Magnetization curves of an Ising model on the double hcp lattice, with J₁, J₁′ and J₁″

The infinite double hcp lattice has sites (0,0,0), (0,0,2) of type A and (0,1,−1), (1,0,1) of type B, repeated with periods (1,1,0), (−1,2,0) and (0,0,4), with metric R² = x² + xy + y² + 2z². Each site has a spin σ = ±1, and H = Σ J σᵢσⱼ, counting each pair once, with couplings labelled by symmetry class.

class | R² | example | pairs per site
1 | 3 | (0,0,0) to (1,0,1), A–B | 3
1′ | 3 | (0,0,0) to (1,1,0), A–A | 3/2
1″ | 3 | (1,0,1) to (0,2,1), B–B | 3/2

Bound the least energy per site E₀ at each magnetization M from 0 to 1, for (J₁, J₁′, J₁″) = (4, 1, 4), (3, 2, 1) and (4, 2, 3).

With spatial averages M = ⟨σ⟩ and C = ⟨σᵢσⱼ⟩, the energy per site is E = 3J₁C₁ + (3/2)J₁′C₁′ + (3/2)J₁″C₁″. An inequality that holds in every state of a small cluster can be averaged over all the cluster's symmetry images. That makes it a linear constraint on these moments in any configuration, periodic or not. Below, a, b, c, … are the values on a cluster's sites, in order, and brackets give the classes of their pairs. Coexisting domains of two structures attain the chord between their points (M, E). Kanamori's method proves a chord to be E₀ by writing E minus the chord as a sum of nonnegative terms. Overall M = (M_A + M_B)/2.

For (4, 1, 4), E = 12C₁ + (3/2)C₁′ + 6C₁″. A search of periodic cells suggests these structures, with moments (M_A, M_B, C₁, C₁′, C₁″):
I: σ = −1 only where x + y ≡ 0 mod 2 (8-site cell); (0, 0, −1/3, −1/3, −1/3); M = 0, E = −13/2
II: σ = −1 only where 4x − y ≡ 0, 2, 7, 8, 10, 11, 13, 14, 19 mod 21 (28-site cell); (5/7, −1/7, −3/7, 3/7, −1/7); M = 2/7, E = −75/14
III: σ = −1 only where 2y + 3z ≡ 1, 3 mod 6 (12-site cell); (1, −1/3, −1/3, 1, −1/3); M = 1/3, E = −9/2
IV: σ = −1 only where 2x + 2y + 3z ≡ 1 mod 6 (12-site cell); (1, 1/3, 1/3, 1, −1/3); M = 2/3, E = 7/2
V: σ = +1 everywhere; (1, 1, 1, 1, 1); M = 1, E = 39/2

On the equilateral triangle a (0,0,0), b (0,−1,1), c (1,0,1) [types ABB; ab, ac in class 1; bc in 1″], ⟨(a+b+c)²⟩ = 3 + 4C₁ + 2C₁″ ≥ 1, as the sum is odd, so L₁ = 1 + 2C₁ + C₁″ ≥ 0.
On the regular tetrahedron a (2,−1,0), b (0,0,0), c (1,1,0), d (1,0,1) [types AAAB; ad, bd, cd in 1; ab, ac, bc in 1′], ⟨(a+b+c+d−1)²⟩ = 5 − 6M_A − 2M_B + 6C₁ + 6C₁′ ≥ 1, so L₂ = 2 − 3M_A − M_B + 3C₁ + 3C₁′ ≥ 0.
On the regular tetrahedron a (0,0,0), b (0,−1,1), c (1,0,1), d (−1,1,1) [types ABBB; ab, ac, ad in 1; bc, bd, cd in 1″], ⟨(a+b+c+d−1)²⟩ = 5 − 2M_A − 6M_B + 6C₁ + 6C₁″ ≥ 1, so L₃ = 2 − M_A − 3M_B + 3C₁ + 3C₁″ ≥ 0.
Chord I–II is exact, as E − (4M − 13/2) = (9/2)L₁ + (1/2)L₂ + (1/2)L₃ ≥ 0.
On (0,0,0), (1,1,0) [types AA; in class 1′], L₄ = ⟨(1−a)(1−b)⟩ = 1 − 2M_A + C₁′ ≥ 0.
On (0,0,0), (1,0,1) [types AB; in class 1], L₅ = ⟨(1−a)(1−b)⟩ = 1 − M_A − M_B + C₁ ≥ 0.
Chord II–III is exact, as E − (18M − 21/2) = (3/2)L₁ + (3/2)L₃ + (3/2)L₄ + (9/2)L₅ ≥ 0.
Chord III–IV is exact, as E − (24M − 25/2) = 2L₃ + (3/2)L₄ + 6L₅ + (1 − M_A) ≥ 0.
On (1,0,1), (0,2,1) [types BB; in class 1″], L₆ = ⟨(1−a)(1−b)⟩ = 1 − 2M_B + C₁″ ≥ 0.
Chord IV–V is exact, as E − (48M − 57/2) = (3/2)L₄ + 12L₅ + 6L₆ + 9(1 − M_A) ≥ 0.

So in a field, with energy E − hM, M = 0 for 0 < h < 4, M = 2/7 for 4 < h < 18, M = 1/3 for 18 < h < 24, M = 2/3 for 24 < h < 48 and M = 1 for h > 48. A linear program at fixed M also bounds E₀, starting from the range that the one-site moments leave each term alone (Fréchet's inequalities). The table gives its bound at the M of I, II, III and IV as larger clusters are admitted, and the worst gap there, relative to the 681/98 by which II beats a random arrangement with the same M, which has E = 78/49.

M | 0 | 2/7 | 1/3 | 2/3 | gap
each term alone (Fréchet) | −39/2 | −153/14 | −19/2 | 7/2 | 187%
plus L on ≤ 3 sites | −15/2 | −99/14 | −13/2 | 7/2 | 29%
plus L on ≤ 4 sites | −13/2 | −75/14 | −9/2 | 7/2 | 0

For (3, 2, 1), E = 9C₁ + 3C₁′ + (3/2)C₁″. The candidates are:
VI: σ = −1 on type A and σ = +1 on type B; (−1, 1, −1, 1, 1); M = 0, E = −9/2
VII: σ = −1 only at (0,0,0), (−1,2,0), (0,3,0), (3,3,0), (1,4,0), (3,−1,1), (1,0,1), (4,0,1), (2,1,1), (3,2,1), (−1,4,1), (0,0,2), (−1,2,2), (0,3,2), (3,3,2), (1,4,2), (4,−1,3), (−1,0,3), (2,0,3), (3,1,3), (1,2,3), (3,4,3), with periods (0,0,4), (6,0,0), (0,6,0) (48-site cell); (1/6, 0, −1/2, 0, 0); M = 1/12, E = −9/2
VIII: σ = −1 only where 4x − y ≡ 0, 1, 2, 7, 9, 12, 15, 17, 22, 23 mod 24 (32-site cell); (0, 1/4, −5/12, −1/6, 0); M = 1/8, E = −17/4
IX: σ = −1 only where 2x + 2y + 5z ≡ 0, 1, 2, 6 mod 10 (20-site cell); (−1/5, 3/5, −1/3, −1/3, 1/5); M = 1/5, E = −37/10
X: σ = −1 only where 2x + 3z ≡ 0, 2 mod 6 (12-site cell); (−1/3, 1, −1/3, −1/3, 1); M = 1/3, E = −5/2
XI: σ = −1 only where 2x + 2y + 5z ≡ 0, 1, 2 mod 10 (20-site cell); (1/5, 3/5, −1/5, −1/15, 1/5); M = 2/5, E = −17/10
XII: σ = −1 only at (0,0,0), (0,2,1), (0,0,2), (2,0,3), with periods (2,2,0), (−2,4,0), (0,0,4) (16-site cell); (1/2, 1/2, 0, 0, 0); M = 1/2, E = 0
XIII: σ = −1 only where 4x + 3z ≡ 0, 2 mod 12 (12-site cell); (1/3, 1, 1/3, −1/3, 1); M = 2/3, E = 7/2
V: M = 1, E = 27/2

On (0,0,0), (1,1,0), (1,0,1) [types AAB; ac, bc in 1; ab in 1′], (a+b+c)² ≥ 1 gives L₇ = 1 + 2C₁ + C₁′ ≥ 0.
Chord VI–VII is exact, as E + 9/2 = (3/2)L₁ + 3L₇ ≥ 0.
On a (0,1,−1), b (0,0,0), c (1,1,0), d (−1,2,0), e (1,0,1), f (0,2,1) [types BAAABB], add these lines, whose means follow the arrows:
  −(b + c + d) → −3M_A
  −(a + e + f) → −3M_B
  ab + ac + ad + be + ce + cf + df → 7C₁
  bc + cd → 2C₁′
  ef → C₁″
Over 2⁶ states the least sum is −4, so L₈ = 4 − 3M_A − 3M_B + 7C₁ + 2C₁′ + C₁″ ≥ 0.
On a (1,−1,−1), b (2,0,−1), c (0,1,−1), d (1,−2,0), e (2,−1,0), f (0,0,0), g (3,0,0), k (1,1,0), l (−1,2,0), m (2,−2,1), o (0,−1,1), p (3,−1,1), r (1,0,1), s (−1,1,1), t (2,1,1), u (0,2,1) [types BBBAAAAAABBBBBBB], add:
  −(d + g + l) − 3(e + f + k) → −12M_A
  −(a + b + c + m + o + p + s + t + u) − 5r → −14M_B
  3(er + fr + kr) + 2(em + ep + fo + fs + kt + ku) + ad + ae + af + be + bg + bk + cf + ck + cl + dm + do + gp + gt + ls + lu → 36C₁
  de + df + ef + eg + ek + fk + fl + gk + kl → 9C₁′
  mp + mr + or + os + pr + rs + rt + ru + tu → 9C₁″
Over 2¹⁶ states the least sum is −20, so L₉ = 20 − 12M_A − 14M_B + 36C₁ + 9C₁′ + 9C₁″ ≥ 0.
Chord VII–VIII is exact, as E − (6M − 5) = (1/8)L₂ + (3/4)L₇ + (3/8)L₈ + (1/8)L₉ ≥ 0.
Chord VIII–IX is exact, as E − ((22/3)M − 31/6) = (1/6)L₂ + (1/6)L₃ + (1/2)L₇ + L₈ ≥ 0.
On the rhombus a (0,1,−1), b (0,0,0), c (1,1,0), d (1,0,1) [types BAAB; ab, ac, bd, cd in 1; bc in 1′; ad in a further class 4″, with R² = 9], ⟨(a+b+c+d−1)²⟩ = 5 − 4M_A − 4M_B + 8C₁ + 2C₁′ + 2C₄″ ≥ 1, so 2 − 2M_A − 2M_B + 4C₁ + C₁′ + C₄″ ≥ 0. On the tetrahedron a (0,1,−1), b (1,0,1), c (−1,1,1), d (0,2,1) [types BBBB; bc, bd, cd in 1″; ab, ac, ad in 4″], ⟨(b+c+d−a−1)²⟩ = 5 − 4M_B + 6C₁″ − 6C₄″ ≥ 1, so 2 − 2M_B + 3C₁″ − 3C₄″ ≥ 0. Adding these two with weights 3 and 1 cancels C₄″ and leaves L₁₀ = 8 − 6M_A − 8M_B + 12C₁ + 3C₁′ + 3C₁″ ≥ 0.
Chord IX–X is exact, as E − (9M − 11/2) = (1/4)L₂ + (3/4)L₈ + (1/4)L₁₀ ≥ 0.
Chord X–XI is exact, as E − (12M − 13/2) = (1/2)L₂ + (3/2)L₅ + (1/2)L₁₀ ≥ 0.
Chord XI–XII is exact, as E − (17M − 17/2) = L₂ + (1/4)L₃ + (21/4)L₅ + (3/4)L₆ ≥ 0.
Chord XII–XIII is exact, as E − (21M − 21/2) = (3/4)L₂ + (3/4)L₄ + (27/4)L₅ + (3/2)L₆ ≥ 0.
Chord XIII–V is exact, as E − (30M − 33/2) = 3L₄ + 9L₅ + (3/2)L₆ + 3(1 − M_B) ≥ 0.
So M = 1/12 for 0 < h < 6, M = 1/8 for 6 < h < 22/3, M = 1/5 for 22/3 < h < 9, M = 1/3 for 9 < h < 12, M = 2/5 for 12 < h < 17, M = 1/2 for 17 < h < 21, M = 2/3 for 21 < h < 30 and M = 1 for h > 30. At M = 1/12 the linear program's bound, with Fréchet's inequalities always kept, drops from −9/2 to −121/26 without L₇. No other single L matters there.

For (4, 2, 3), E = 12C₁ + 3C₁′ + (9/2)C₁″. The candidates are:
I: M = 0, E = −13/2
XIV: σ = −1 only at (0,4,−1), (0,0,0), (1,1,0), (4,0,1), (5,1,1), (1,3,1), (0,0,2), (1,1,2), (2,0,3), (0,4,3), with periods (2,2,0), (−4,5,0), (1,1,4) (24-site cell); (1/3, 0, −4/9, 1/9, −1/9); M = 1/6, E = −11/2
II: M = 2/7, E = −9/2
XII: M = 1/2, E = 0
IV: M = 2/3, E = 11/2
V: M = 1, E = 39/2

Chord I–XIV is not proved: E − (6M − 173/26) = (63/26)L₁ + (7/13)L₂ + (6/13)L₃ + (9/13)L₇ + (1/13)L₉ ≥ 0 falls 2/13 short, at moments (1/13, 1/13, −17/39, −5/39, −5/39) for which no structure was found.
Chord XIV–II is exact, as E − ((42/5)M − 69/10) = (21/10)L₁ + (3/5)L₂ + (3/5)L₃ + (3/5)L₈ ≥ 0.
Chord II–XII is exact, as E − (21M − 21/2) = (3/4)L₂ + (3/2)L₃ + (3/4)L₄ + (21/4)L₅ ≥ 0.
Chord XII–IV is exact, as E − (33M − 33/2) = (3/4)L₃ + 3L₄ + (39/4)L₅ + (9/4)L₆ ≥ 0.
Chord IV–V is exact, as E − (42M − 45/2) = 3L₄ + 12L₅ + (9/2)L₆ + 3(1 − M_A) ≥ 0.
So M = 2/7 for 42/5 < h < 21, M = 1/2 for 21 < h < 33, M = 2/3 for 33 < h < 42 and M = 1 for h > 42. This leaves out the structures next to an unproved chord. At M = 0 the linear program's bound drops from −13/2 to −343/46 without L₁, −69/10 without L₂, −69/10 without L₃ and −95/14 without L₇. No other single L matters there.

The searches whose results were kept took 2 s.